Three different atoms in a one-dimensional trap

Atoms A, B and C of masses 1, 4 and 6 move on a continuous line, each in a harmonic trap with ħ = ω = 1. Pairs repel by gδ(x − x′), with g(AB) = 5, g(AC) = 2 and g(BC) = 5. E is the lowest level of even parity of the internal motion, without the centre of mass's ½.

Bounds are rounded outwards (lower ones down, upper ones up). Gaps come from the printed numbers.

In mass-scaled coordinates this is a plane oscillator, where a pair of reduced mass μ makes a δ line of strength γ = g√μ: 5√(4/5) = 4.4721 for AB, 2√(6/7) = 1.8516 for AC and 5√(12/5) = 7.7460 for BC. Each ordering fills a wedge of angle φ, with cos²φ = (4/5) × (6/7)/1² = 24/35 (34.10°) for BAC, cos²φ = (4/5) × (12/5)/4² = 3/25 (69.73°) for ABC and cos²φ = (6/7) × (12/5)/6² = 2/35 (76.17°) for ACB. Free levels are 1, 3, 3, 3, 5, 5, 5, 5, …, and hard cores on all three pairs give 1 + 180°/76.17° in ACB, so 1 ≤ E ≤ 3.364.

In the free state with (0, 0) quanta along and across AB, √π V = 4.4721 + 1.8516 + 7.7460 ≈ 14.070, so first order estimates 1 + 14.070/√π = 8.938, beyond even the hard-core value.

Weinstein weakens each line by letting it act on only n Hermite modes. With G their free resolvent, each negative eigenvalue of 1/γ + G(ε) is a level lifted above ε. Take ε = 2.35 and the mode exp(−x²/2), which leaves 1.85 for the motion across. On one line G = Γ(−0.675)/2Γ(−0.175) = 0.3135. Between lines √π G = Σⱼ C(2j, j) 4⁻ʲ cos²ʲφ/(2j + 1 − ε):
AB and AC: −1/1.35 + (12/35)/0.65 + (216/1225)/2.65 + (864/8575)/4.65 + 0.0605/6.65 + …, so the whole series gives G = −0.0602
AB and BC: −1/1.35 + (3/50)/0.65 + (27/5000)/2.65 + 0.000540/4.65 + 5.67×10⁻⁵/6.65 + …, so G = −0.3646
AC and BC: −1/1.35 + (1/35)/0.65 + (3/2450)/2.65 + (1/17150)/4.65 + 2.92×10⁻⁶/6.65 + …, so G = −0.3929.
On AB, AC and BC, 1/γ + G = [[0.2236 + 0.3135, −0.0602, −0.3646], [−0.0602, 0.5401 + 0.3135, −0.3929], [−0.3646, −0.3929, 0.1291 + 0.3135]], with eigenvalues −0.015, 0.717 and 1.13. Of one free level under 2.35, none can stay, so E ≥ 2.35. At 2.4, [[0.591, −0.020, −0.345], [−0.020, 0.907, −0.376], [−0.345, −0.376, 0.496]] lifts zero of one, too few.

Rayleigh–Ritz with polynomials in each wedge's polar coordinates gives upper bounds. Gaps are relative to the shift from 1, about 1.94.
n | trial functions | lower | upper | gap | time
1 | 7 | 2.35 | 3.22 | 45% | 0.14 s
2 | 19 | 2.896 | 2.941 | 2.3% | 0.15 s
4 | 61 | 2.9309 | 2.9361 | 0.27% | 0.18 s
8 | 127 | 2.9349 | 2.9361 | 0.062% | 0.26 s
16 | 271 | 2.93572 | 2.93601 | 0.015% | 0.55 s
32 | 433 | 2.935925 | 2.936010 | 0.0044% | 1.4 s
So 2.935925 ≤ E ≤ 2.936010. Eight modes give 2.366 without AB (whose trial ⟨V⟩ is 0.065), 2.453 without AC (whose trial ⟨V⟩ is 0.203) and 2.004 without BC (whose trial ⟨V⟩ is 0.121).

The same methods enclose the other low levels of this symmetry.
level | free | bounds (lower at n = 8) | all cores hard
second | 3 | [3.371498, 3.371586] | 1 + 180°/69.73° ≈ 3.581 in ABC
third | 3 | [4.69331, 4.69426] | 3 + 180°/76.17° ≈ 5.363 in ACB
fourth | 3 | [4.8844, 4.8876] | 3 + 180°/69.73° ≈ 5.581 in ABC
fifth | 5 | [5.34021, 5.34047] | 1 + 360°/76.17° ≈ 5.726 in ACB
sixth | 5 | [5.679763, 5.679777] | 1 + 360°/69.73° ≈ 6.163 in ABC

Scaling all couplings:
g(AB), g(AC), g(BC) | lower at n = 16 | upper
0.5, 0.2, 0.5 | 1.623388 | 1.623467
2.5, 1, 2.5 | 2.59540 | 2.59581
10, 4, 10 | 3.14049 | 3.14065
50, 20, 50 | 3.317047 | 3.317096